Counting the levels of a Cornell potential with a softened coupling for bottom–charm mesons

In the continuum in three dimensions, H = −0.4∇² + V(r), in GeV and GeV⁻¹, for a reduced mass of 1.25, with V(r) = −0.6(1 − e^(−r))/r + 0.16r. For E = 1.4, 1.1 and 0.8, limit the number N(ℓ) of levels below E with angular momentum ℓ, and the total Σ(2ℓ + 1)N(ℓ).

Limits and their constants are rounded outwards to the digits shown (lower ones down, upper ones up), before being turned into whole counts. The tables' limits and the percentages come from the printed numbers.

In t = ln r, N(ℓ) counts the levels of −d²/dt² − q below −λ², where λ = ℓ + ½ and q = r²(E − V)/0.4. At E = 1.4, q = 0.1r(15 + 35r − 4r² − 15e^(−r)), which peaks at r ≈ 6.0 and vanishes at 9.16. As q ≤ 48.59 ≤ 7.5², only ℓ ≤ 6 can count (Hardy). Each nodal interval needs its own share of ∫q₊^p dt, where q₊ = max(q, 0) (Bargmann for p = 1, otherwise Glaser–Martin–Grosse–Thirring):
∫q₊ dt ≈ 56.598, times 1/2, gives N ≤ 28.30/λ
∫q₊² dt ≈ 1854.1, times 3/16, gives N ≤ 347.7/λ³
∫q₊⁴ dt ≈ 3016800, times 945/8192, gives N ≤ 348100/λ⁷
∫√q₊ dt ≈ 12.482, times 2/π, gives N ≤ 7.95, as V is monotonic (Calogero–Cohn)
Solvable wells in t, with y ∝ r^b, give both limits. Morse's c + A(2y − y²) has ⌈(√A − √(λ² − c))/|b| − ½⌉ levels. A negative count means none. Interval arithmetic proves:
(a) Aimed at ℓ = 0, y = (r/6)² allows q ≥ 48(2y − y²), so N ≥ ⌈2.964 − λ/2⌉.
(b) Aimed at ℓ = 0, y = (r/6)^(3/2) allows q ≤ 49(2y − y²), so N ≤ ⌈25/6 − 2λ/3⌉.
The table has the three integral limits that depend on λ, which are to be rounded down, and the lettered ones, which are to be rounded up. Then come the range that all the limits prove, Calogero and Cohn's included, and the true N from a validated node count.
ℓ | p=1 | p=2 | p=4 | (a) | (b) | proved | N
0 | 56.6 | 2790 | 44600000 | 2.71 | 3.84 | 3–4 | 4
1 | 18.9 | 104 | 20400 | 2.21 | 3.17 | 3–4 | 3
2 | 11.4 | 22.3 | 571 | 1.71 | 2.50 | 2–3 | 3
3 | 8.09 | 8.11 | 54.2 | 1.21 | 1.84 | 2 | 2
4 | 6.29 | 3.82 | 9.32 | 0.71 | 1.17 | 1–2 | 1
5 | 5.15 | 2.09 | 2.29 | 0.21 | 0.50 | 1 | 1
6 | 4.36 | 1.27 | 0.72 | −0.29 | −0.16 | 0 | 0
The total, 62, is bracketed by 3 + 9 + 10 + 14 + 9 + 11 = 56 and 4 + 12 + 15 + 14 + 18 + 11 = 74. For ℓ ≤ 6, Bargmann alone allows 382, and all the integrals 161. Numerically, as λ rises from ½, N drops at λ ≈ 0.91, 2.70, 4.43 and 6.13. These have Σλ ≈ 14.17 and Σλ³ ≈ 337.7, which are 50% and 97% of their Lieb–Thirring limits, 28.30 and 347.7.

At E = 1.1, q = 0.05r(30 + 55r − 8r² − 30e^(−r)), which peaks at r ≈ 4.8 and vanishes at 7.38. As q ≤ 26.28 ≤ 5.5², only ℓ ≤ 4 can count. The integrals are about 30.867, 547.61, 260730 and 9.2367, so N ≤ 15.44/λ, 102.7/λ³, 30080/λ⁷ and 5.89.
(a) Aimed at ℓ = 0, y = (r/4.8)² allows q ≥ 26(2y − y²), so N ≥ ⌈2.049 − λ/2⌉.
(b) Aimed at ℓ = 0, y = (r/4.8)^(3/2) allows q ≤ 27(2y − y²), so N ≤ ⌈2.965 − 2λ/3⌉.
ℓ | p=1 | p=2 | p=4 | (a) | (b) | proved | N
0 | 30.9 | 822 | 3860000 | 1.79 | 2.64 | 2–3 | 3
1 | 10.3 | 30.5 | 1770 | 1.29 | 1.97 | 2 | 2
2 | 6.18 | 6.58 | 49.3 | 0.79 | 1.30 | 1–2 | 2
3 | 4.42 | 2.40 | 4.68 | 0.29 | 0.64 | 1 | 1
4 | 3.44 | 1.13 | 0.81 | −0.21 | −0.03 | 0 | 0
The total, 26, is bracketed by 2 + 6 + 5 + 7 = 20 and 3 + 6 + 10 + 7 = 26.

At E = 0.8, q = r(1.5 + 2r − 0.4r² − 1.5e^(−r)), which peaks at r ≈ 3.7 and vanishes at 5.66. As q ≤ 12.54 ≤ 4.5², only ℓ ≤ 3 can count. The integrals are about 14.855, 126.00, 13670 and 6.4182, so N ≤ 7.428/λ, 23.63/λ³, 1577/λ⁷ and 4.09.
(a) Aimed at ℓ = 2, y = (r/3.5)^(3/2) allows q ≥ −5.76 + 18(2y − y²), so N ≥ ⌈2.328 − 2√(λ² + 5.76)/3⌉.
(b) Aimed at ℓ = 0, y = (r/3.8)² allows q ≥ 12(2y − y²), so N ≥ ⌈1.232 − λ/2⌉.
(c) Aimed at ℓ = 0, y = (r/3.7)^(3/2) allows q ≤ 13(2y − y²), so N ≤ ⌈1.904 − 2λ/3⌉.
ℓ | p=1 | p=2 | p=4 | (a) | (b) | (c) | proved | N
0 | 14.9 | 190 | 202000 | 0.69 | 0.98 | 1.58 | 1–2 | 2
1 | 4.96 | 7.01 | 92.3 | 0.44 | 0.48 | 0.91 | 1 | 1
2 | 2.98 | 1.52 | 2.59 | 0.01 | −0.02 | 0.24 | 1 | 1
3 | 2.13 | 0.56 | 0.25 | −0.51 | −0.52 | −0.42 | 0 | 0
The total, 10, is bracketed by 1 + 3 + 5 = 9 and 2 + 3 + 5 = 10.